Boundary terms in a cluster bound for the Hubbard model on the two-leg ladder at n = 2/3

Spin-½ electrons move on an infinite one-dimensional lattice with sites A and B in each cell. Each cell's bonds, with the far end's cell offset in brackets, are of two types:
  α (legs): A–A(1), B–B(1), with t = 1
  β (rungs): A–B, with t = 1.5
Each site has three bonds.

  H = −Σ_bonds t T_ij + Σ_sites U d_i,

with T_ij = Σ_σ (c†_iσ c_jσ + h.c.), n_i = n_i↑ + n_i↓ and d_i = n_i↑ n_i↓. Here U = 1. There are n = 2/3 electrons per site, or 4/3 per cell, and e is the ground-state energy per site.

Take the cluster A0 B0 A1 B1 A2 B2, with sites numbered 1 to 6 in that order. Sites are named by position, so B1 is site B of cell 1. Which equalities between the means of equivalent operators raise its lower bound on e most, starting from equal weights?

Bounds are rounded outwards (lower ones down, upper ones up). Gaps and percentages come from the printed numbers.

Averaging a ground state over the lattice's symmetries keeps its energy and gives equivalent terms equal means. All sites are equivalent. So if a cluster operator h has the same total coefficient, for each type of term, as one cell of H − μ Σ n_i, then 2e − (4/3)μ = ⟨h⟩, which is at least the lowest level λ of h over all sectors of particle number and Sᶻ. Each bound has its own best μ, and a cluster's means refer to a mixture of the lowest states of h with the right density. The cluster has the bonds α 13 24 35 46, β 12 34 56. Equal weights give
  h = −0.5(T_12 + T_13 + T_24 + T_34 + T_35 + T_46 + T_56) + (1/3)(d_1 + d_2 + d_3 + d_4 + d_5 + d_6) − μ[(1/3)(n_1 + n_2 + n_3 + n_4 + n_5 + n_6)],
and e ≥ −1.6026 at μ ≈ −0.75. The largest sector has 400 states. Some of the means that should agree are (uncertified)
  d_1 0.114, d_3 0.057;
  T_12 1.469, T_34 1.021;
  n_1 0.743, n_3 0.514.

Upper bounds come from trial states. Uncorrelated sites, filled at random so as to minimize just the on-site terms, have energy 0. A Hartree–Fock state with no appreciable local spins and about equal densities on all sites gives e ≤ −1.4402. Matrix-product states of bond dimension 16, 40 and 100 give e ≤ −1.4376, −1.4471 and −1.4492. A gap is the distance from a lower bound to −1.4492, relative to the energy 1.4492 gained over the uncorrelated sites.

If operators F and G are equivalent in the lattice, a multiple of F − G may be added to h, and the best one forces ⟨F⟩ = ⟨G⟩. Below, operators are averaged over the permutations generated by (1 2)(3 4)(5 6) and (1 5)(2 6). We write S_i for the spin at i, X_ij = Σ_σ (c†_iσ c_jσ + h.c.) n_i,−σ, Y_ij = Σ_σ (c†_iσ c_jσ + h.c.)(n_i,−σ − n_j,−σ)² and R_kij = c†_k↑ c†_k↓ (c_i↓ c_j↑ + c_j↓ c_i↑) + h.c. For the five types of operator whose means disagree most, among simple ones on up to three orbitals, imposing just the most violated relation gives
  Y_12 − Y_34, with mean 0.569: e ≥ −1.5721;
  T_12 − T_34, with mean 0.448: e ≥ −1.5682;
  X_12 − X_34, with mean 0.285: e ≥ −1.5722;
  n_1 − n_3, with mean 0.229: e ≥ −1.5672;
  n_1 n_2 − n_3 n_4, with mean 0.173: e ≥ −1.5799.
Each step below makes such trials and keeps the best, reoptimizing all coefficients. An arrow is a translation, and ~ another symmetry.
step | F | G | their sites | ⟨F⟩, ⟨G⟩ before | both after | lower bound | its rise as a share of the starting gap
1 | n_1 | n_3 | A0 → A1 | 0.743, 0.514 | 0.667 | −1.5672 | 23%
2 | X_14 | X_32 | A0 B1 ~ A1 B0 | 0.241, 0.203 | 0.218 | −1.5654 | 1.2%
3 | S_3·S_4 | S_1·S_2 | A1 B1 → A0 B0 | −0.174, −0.190 | −0.184 | −1.5650 | 0.3%
4 | n_1 T_23 | n_3 T_14 | A0 B0 A1 ~ A1 A0 B1 | 0.236, 0.228 | 0.231 | −1.5647 | 0.2%
5 | R_134 | R_312 | A0 A1 B1 ~ A1 A0 B0 | 0.102, 0.098 | 0.100 | −1.5647 | 0%

Steps 2, 3, 4 and 5 bring in operators that h did not contain. Rounded to three decimals, the final certificate, at μ = −0.682, adds to h
  0.447(n_1 − n_3) + 0.261(X_14 − X_32) + 0.143(S_3·S_4 − S_1·S_2) + 0.129(n_1 T_23 − n_3 T_14) + 0.009(R_134 − R_312).
With 0, 1, 2, … electrons the lowest levels are about 0.00, −1.06, −2.12, −2.217, −2.220, −2.203, −2.09, −1.46, −0.78, 0.21, 1.29, 3.00, 4.73. The proved minimum gives e ≥ [−2.2200 − 0.682 × 4/3]/2 ≥ −1.5647.

Optimizing the weights of H's terms imposes 3 relations and gives −1.5653. Whole families, with P_ij = c†_i↑ c†_i↓ c_j↓ c_j↑ + h.c. and S_ij = ½ c†_i σ c_j + h.c. (σ being the Pauli matrices), add to that:
family | more relations | lower bound | share of that gap closed
+ X_ij | 3 | −1.5645 | 0.7%
+ S_k·S_ij | 3 | −1.5645 | 0.7%
+ n_k T_ij | 3 | −1.5646 | 0.6%
+ d_k T_ij | 3 | −1.5647 | 0.5%
+ R_kij | 3 | −1.5647 | 0.5%
+ n_i d_j | 3 | −1.5650 | 0.3%
+ n_k S_i·S_j | 3 | −1.5650 | 0.3%
+ P_ij | 1 | −1.5652 | 0.1%
+ d_k S_i·S_j | 3 | −1.5652 | 0.1%
+ the families on up to two orbitals together | 11 | −1.5645 | 0.7%
+ the families on up to three orbitals together | 30 | −1.5645 | 0.7%
The first eight families' largest mismatches at the optimized weights are X_14 0.226 against X_32 0.210; S_1·S_23 −0.164 against S_3·S_14 −0.177; n_3 T_14 0.233 against n_1 T_23 0.220; d_3 T_24 0.001 against d_1 T_24 −0.004; R_134 0.111 against R_312 0.089; n_1 d_4 0.047 against n_3 d_2 0.044; n_1 S_2·S_3 0.002 against n_3 S_1·S_4 −0.001; P_12 0.184 against P_34 0.183.
The families n_k n_i n_j, d_i d_j, S_i·S_j, Y_ij and n_i n_j, with five relations in all, gain next to nothing alone and have no row. The last row took 0.5 s from a warm start, and the five chosen relations reach 99.5% of its gain over their starting point.

The gap 0.1153 of the best bound splits among the terms of H by the difference of their uncertified means:
term | coefficient per site | mean in the bound | in the best trial state | part of the gap
d_i | 1 | 0.094 | 0.092 | −0.002
T_ij on α bonds | −1 | 0.665 | 0.550 | 0.115
T_ij on β bonds | −0.75 | 1.324 | 1.322 | 0.002

Result: −1.5645 ≤ e ≤ −1.4492, a gap of 8.0%. The lower bound comes from adding the family X_ij, by a separate certificate that is not shown.